The transverse-field Ising model on a Möbius ladder with 7 rungs, at Γ = 0.5

With Pauli matrices on 14 sites, H = C − Γ Σ Xᵢ and C = Σ J ZᵢZⱼ over 21 bonds:
J = 2 on 1–2, 1–14, 2–3, 3–4, 4–5, 5–6, 6–7, 7–8, 8–9, 9–10, 10–11, 11–12, 12–13, 13–14
J = −1 on 1–8, 2–9, 3–10, 4–11, 5–12, 6–13, 7–14
Bound the lowest energy E₀.

Bounds are rounded outwards (lower ones down, upper ones up), and the values g(b) are rounded down before they are summed. Errors come from the printed bounds.

C is least, −27, in 14 configurations, such as {1,3,5,8,10,12} down, which frustrates 6–7, 13–14. So −27 − 14×0.5 = −34 ≤ E₀ ≤ −27. Give each site half of its bonds' energy, of size at most ½Σ|J|. Xᵢ anticommutes with that, so E₀ ≥ −14×√(0.5² + 2.5²) ≥ −35.694. That ignores frustration. Sharing out only 0.25C, and bounding the rest by C's minimum, E₀ ≥ −0.75×27 − 14×√(0.5² + 0.625²) ≥ −31.456.

No off-diagonal element is positive, so E₀ ≥ min Hψ/ψ over configurations, for any ψ > 0 (Barta). Take ψ = r^(C/2) with r = 0.63. If flipping site i raises C by 2bᵢ, then Hψ/ψ = Σ g(bᵢ) with g(b) = −b/2 − 0.5×0.63ᵇ, which is at least −2.55 at b = 5, −1.626 at 3, −0.815 at 1, −0.294 at −1, −0.5 at −3, −2.539 at −5. The worst configuration at 8 of the 28 values of C:
C | configurations | down spins of the worst | Hψ/ψ
−27 | 14 | {1,3,5,8,10,12} | 10g(5) + 4g(1) ≥ −28.76
−25 | 28 | {1,3,5,6,8,10,12} | 10g(5) + 2g(1) + 2g(−1) ≥ −27.718
−23 | 28 | {1,3,5,7,10,12} | 8g(5) + 2g(3) + 2g(1) + 2g(−1) ≥ −25.87
−15 | 392 | {1,3,5,6,8,10} | 8g(5) + 2g(1) + 2g(−1) + 2g(−5) ≥ −27.696
−9 | 644 | {1,3,5,7,9} | 2g(5) + 7g(3) + 2g(−1) + 2g(−3) + g(−5) ≥ −20.609
1 | 1232 | {1,3,4,5,7,9} | g(5) + 5g(3) + 4g(−1) + g(−3) + 3g(−5) ≥ −19.973
9 | 644 | {1,3,4,5,6,9} | 3g(3) + 2g(1) + 4g(−1) + 5g(−5) ≥ −20.379
27 | 14 | {1…7} | 4g(−1) + 10g(−5) ≥ −26.566
The other 20 values of C give at least −27.674, so Barta's bound is E₀ ≥ −28.76.

The eigenvector certifies −28.05416 ≤ E₀ ≤ −28.05415. It has mean X ≈ 0.27, and weight ≈ 0.73 on the 14 minima of C. Optimized Barta and Rayleigh bounds, with sizes counted after symmetry, and errors from that upper end relative to the 1.05415 that it gains below −27:
  log ψ ∝ C (1 parameter): −28.740 (65%) and −27.817 (22%)
  a weight per bond (2 parameters): −28.324 (26%) and −27.989 (6.2%)
  + ZᵢZⱼ at distance 2 (4 parameters): −28.070 (1.5%) and −28.040 (1.3%)
  + all ZᵢZⱼ (7 parameters): −28.066 (1.1%) and −28.040 (1.3%)
  + any function of each bᵢ (8 parameters): −28.0626 (0.80%) and −28.0474 (0.64%)
Minimizing ⟨H⟩ subject only to ⟨O†O⟩ ≥ 0 needs no enumeration. It gives −32.700 (441%; 22 moments) with O spanned by 1 and single Paulis, −32.700 (441%; 42 moments) with bond ZZ too and −32.478 (420%; 244 moments, 1 s) with all bond strings.

The two simple lower bounds at other fields, each retuned, with wC shared out among the sites and the rest bounded by C's minimum:
Γ | w | anticommutation ≥ | r | Barta ≥ | E₀ ≤
0.25 | 0.1 | −29.25 | 0.55 | −27.68 | −27.29
1 | 0.5 | −35.92 | 0.718 | −31.79 | −30.42
3 | 1 | −54.68 | 0.859 | −51.34 | −47.98
10 | 1 | −144.31 | 0.9517 | −143.15 | −141.59